Hydrogen in a lens-shaped cavity and an electric field

Hard paraboloids keep an electron to r + z < 3 and r − z < 8, with H = −½∇² − 1/r + 0.05z, in atomic units. Enclose E, the lowest level with L_z = 2, in the 3D continuum.

Bounds are rounded outwards (lower ones down, upper ones up), as are the least and greatest ratios before they are added. Gaps come from the printed numbers.

The cavity runs from z = −4 to 1.5, so the free atom gives E ≥ −1/18 − 0.2.

With ξ = r + z, η = r − z and ψ = (x + iy)² f(ξ)g(η), r(H − ε)ψ/ψ = α(ξ) + β(η) − 1, where
  αf = −ξf″ − 3f′ + (0.0125ξ² − ½εξ)f,
  βg = −ηg″ − 3g′ + (−0.0125η² − ½εη)g.
For positive f and g that vanish at the wall, min α + min β ≥ 1 proves E ≥ ε, and max α + max β ≤ 1 proves E ≤ ε, since (H − ε)ψ/ψ then has one sign (Barta). Put ξ = 3t in f and η = 8t in g, with derivatives in t from now on. When a quotient's numerator and denominator are expanded in t^j(1 − t)^(n − j), it is a weighted mean of the ratios of their coefficients.

At ε = 0.69:
  6αf = −2t f″ − 6f′ − (6.21t − 0.675t²)f, and a finite α needs f″(1) = −3f′(1),
  f = (1 − t)(43 − 35t + 3t² + 4t³ − t⁴) = 43 − 78t + 38t² + t³ − 5t⁴ + t⁵,
  α = (468 − 407.03t + 76.375t² + 27.745t³ − 22.815t⁴ + 8.91t⁵ − 0.675t⁶)/[6(43 − 35t + 3t² + 4t³ − t⁴)],
  with ratios 468/258 ≈ 1.8140, 2400.97/1338 ≈ 1.7944, 5061.225/2838 ≈ 1.7834, 5622.945/3156 ≈ 1.7817, 3468.37/1944 ≈ 1.7841, 1124.865/630 ≈ 1.7855, 150.51/84 ≈ 1.7918.
  βg = −0.125t g″ − 0.375g′ − (2.76t + 0.8t²)g, and a finite β needs g″(1) = −3g′(1),
  g = (1 − t)(2 + 5t + 5t² − 8t³ − 3t⁴ + 3t⁵) = 2 + 3t − 13t³ + 5t⁴ + 6t⁵ − 3t⁶,
  β = (−1.125 − 6.645t + 7.85t² − 9.55t³ + 0.08t⁴ + 14.68t⁵ − 5.88t⁶ − 2.4t⁷)/(2 + 5t + 5t² − 8t³ − 3t⁴ + 3t⁵),
  with ratios −1.125/2 ≈ −0.5625, −14.52/19 ≈ −0.7642, −55.645/77 ≈ −0.7227, −109.35/162 ≈ −0.6750, −131.895/185 ≈ −0.7129, −87.18/113 ≈ −0.7715, −22.975/34 ≈ −0.6757, −2.99/4 ≈ −0.7475.
Since 1.781 − 0.772 > 1, E ≥ 0.69.

At ε = 0.8:
  αf = −(1/3)t f″ − f′ − (1.2t − 0.1125t²)f,
  f = (1 − t)(6 − 4t − t² + t³) = 6 − 10t + 3t² + 2t³ − t⁴,
  α = (10 − 5.2t − 2.525t² + 0.75t³ − 1.3125t⁴ + 0.1125t⁵)/(6 − 4t − t² + t³),
  with ratios 10/6 ≈ 1.667, 44.8/26 ≈ 1.723, 76.675/43 ≈ 1.783, 61.975/34 ≈ 1.823, 21.8125/13 ≈ 1.678, 1.825/2 ≈ 0.913.
  βg = −0.125t g″ − 0.375g′ − (3.2t + 0.8t²)g,
  g = (1 − t)(2 + 8t + 7t² − 6t³ − 12t⁴ + 7t⁵) = 2 + 6t − t² − 13t³ − 6t⁴ + 19t⁵ − 7t⁶,
  β = (−2.25 − 7.65t − 4.075t² + 12.325t³ − 28.4t⁴ + 43.2t⁵ − 12.8t⁶ − 5.6t⁷)/(2 + 8t + 7t² − 6t³ − 12t⁴ + 7t⁵),
  with ratios −2.25/2 ≈ −1.125, −23.4/22 ≈ −1.064, −97.225/97 ≈ −1.002, −201.55/219 ≈ −0.920, −251.6/264 ≈ −0.953, −170.8/167 ≈ −1.023, −44.325/51 ≈ −0.869, −5.25/6 ≈ −0.875.
Since 1.83 − 0.86 < 1, E ≤ 0.8.

Polynomials fitted to flatten α and β do better, and are checked exactly. Numerical solutions guide the fits and each ε. The ranges are taken at ε ≈ E, and gaps are relative to the rise 0.772 above the free level. Degree 2 gave no enclosure.
degree | range of α | range of β | lower | upper | relative gap | seconds
3 | 0.13 | 0.49 | 0.62 | 1.04 | 0.54 | 0.2
4 | 0.043 | 0.41 | 0.64 | 0.87 | 0.30 | 0.2
6 | 2.5e-4 | 0.018 | 0.7127 | 0.7193 | 0.0085 | 0.1
8 | 4.8e-7 | 1.3e-4 | 0.715939 | 0.715987 | 6.2e-5 | 0.2
11 | 1.2e-10 | 1.8e-6 | 0.71596292 | 0.71596359 | 8.7e-7 | 0.2
15 | 7.3e-15 | 1.1e-10 | 0.715963254861 | 0.715963254904 | 5.6e-11 | 0.2
α and β approach the separation constants 1.773 and −0.773 (uncertified).

Varying the coefficient of z:
coefficient of z | lower | upper
−0.05 | 0.879214 | 0.879215
0 | 0.799024 | 0.799025
0.05 | 0.715963 | 0.715964
0.1 | 0.630168 | 0.630169
E is concave in that coefficient, so at 0.05 the chords give −1.716 ≤ ⟨z⟩ ≤ −1.661.